Anharmonic zero-point energy of SeO₂

In dimensionless normal coordinates q ∈ ℝ³, without rotational and Coriolis terms, model SeO₂ by H = Σωᵢ(pᵢ² + qᵢ²)/2 + V₃ + V₄ + 0.008Σqᵢ⁶, with pᵢ = −i∂ᵢ. In cm⁻¹, ω₁ = 1008 (O–Se stretch), ω₂ = 971 (O–Se stretch) and ω₃ = 372 (bend), and

V₃ = −109q₁²q₂ − 34q₂³ − 7q₂²q₃ + 11q₂q₃² − 5.1q₃³,
V₄ = 1.9q₁⁴ + 9.9q₁²q₂² − 4.1q₁²q₃² + 1.4q₂⁴ − 2.8q₂²q₃² + 0.23q₃⁴.

These are the leading terms, rounded, of a fit to B3LYP/def2-TZVPP gradients, and the sextic wall is added by hand. Bound the lowest eigenvalue E. All claims are about this model, not about experiment.

Bounds, including any figure marked "at least", are rounded outwards (lower ones down, upper ones up), and the threshold for t is rounded up. Widths and percentages come from the printed numbers.

The wall is needed. Without it, the potential along q = t(0, 1, 1) is 671.5t² − 35.1t³ − 1.17t⁴, negative beyond t = 13.3, so a wave packet moved out there has arbitrarily low energy.

The harmonic ground state has energy 1175.5, plus ¾(1.9 + 1.4 + 0.23) + ¼(9.9 − 4.1 − 2.8) = 3.3975 from V₄ and 0.045 from the wall. So E ≤ 1178.9425. At second order, V₃'s mean slopes lower this by 100²/1942 + 11.15²/744 = 5.316, and its three-quantum states by 1.332 (0.994 from q₁²q₂). The result, 1172.295, is no bound.

For polynomials Wᵢ(q), ‖(∂ᵢ + Wᵢ)ψ‖² ≥ 0 says that pᵢ² ≥ ∂ᵢWᵢ − Wᵢ². So E ≥ L if the potential plus Σωᵢ(∂ᵢWᵢ − Wᵢ²)/2 − L is a sum of squares. A semidefinite program finds W and Gram matrices of sizes 13 and 7, which are then made exact and checked. The slack is the distance from L to the best upper bound, 1172.367, relative to the 6.58 by which the harmonic state lies above that.

terms in Wᵢ | coefficients | L | slack | time
linear | 7 | 829.4 | 5210% | 100 ms
linear, and qᵢ², qᵢ³ | 12 | 1079.1 | 1420% | 100 ms
any quadratic (without qᵢ³) | 17 | 1130.2 | 641% | 100 ms
cubic in qᵢ and one other mode | 30 | 1171.49 | 13% | 100 ms
any cubic | 33 | 1171.49 | 13% | 100 ms

Ritz's method gives E ≤ 1173.67 with up to 2 quanta (10 states), 1172.370 with up to 4 quanta (35 states) and 1172.367 with up to 6 quanta (84 states). Up to 14 quanta change none of these digits.

The last certificate's largest terms are

W₁ ≈ 0.999q₁ − 0.071q₁q₂ + 0.002q₁q₃ − 0.002q₁q₃² + 0.002q₁q₂²
W₂ ≈ 0.999q₂ − 0.07 − 0.037q₁² − 0.035q₂² + 0.006q₃²
W₃ ≈ 0.998q₃ − 0.017 − 0.014q₃² + 0.013q₂q₃ − 0.008q₂²

To first order, −109q₁²q₂ calls for 2·(−109)/2987 = −0.073 as the coefficient of q₁q₂ in W₁; the optimum has −0.071. The dual program is a relaxation: it minimizes the energy over moments of q that obey just these inequalities. The next table gives the fall in L when one Wᵢ alone is kept linear, and uncertified moments for linear W / cubic W / the best Ritz state.

mode | loss | ⟨q⟩ | ⟨q²⟩ | ⟨q⁴⟩
1 (1008) | 77 | 0 | 0.737 / 0.505 / 0.504 | 47.21 / 0.58 / 0.76
2 (971) | 80 | 0.033 / 0.103 / 0.103 | 0.643 / 0.515 / 0.515 | 33.81 / 0.64 / 0.80
3 (372) | 8.2 | 0.037 / 0.031 / 0.031 | 0.968 / 0.504 / 0.504 | 84.52 / 0.76 / 0.76

Of the first row's slack, the second row (one-mode terms) removes 73%, and the fourth (those and pairs of modes) 99.74%. For this model of SeO₂, 1171.49 ≤ E ≤ 1172.367, a width of 0.075% of E. The harmonic value 1175.5 is too high by at least 3.1, and the second-order one is not excluded. With the wall raised from 0.008, the same methods give [1171.96, 1172.47] (width 0.51) at 0.024 and [1172.40, 1172.80] (width 0.40) at 0.08.

Gaps and ratios use the printed bounds unless stated. Intermediate decimals and uncertified values are each rounded from full precision, but the second-order result uses the printed terms. The final lower bound is the row 'any cubic', and needs its whole certificate, not just the terms printed.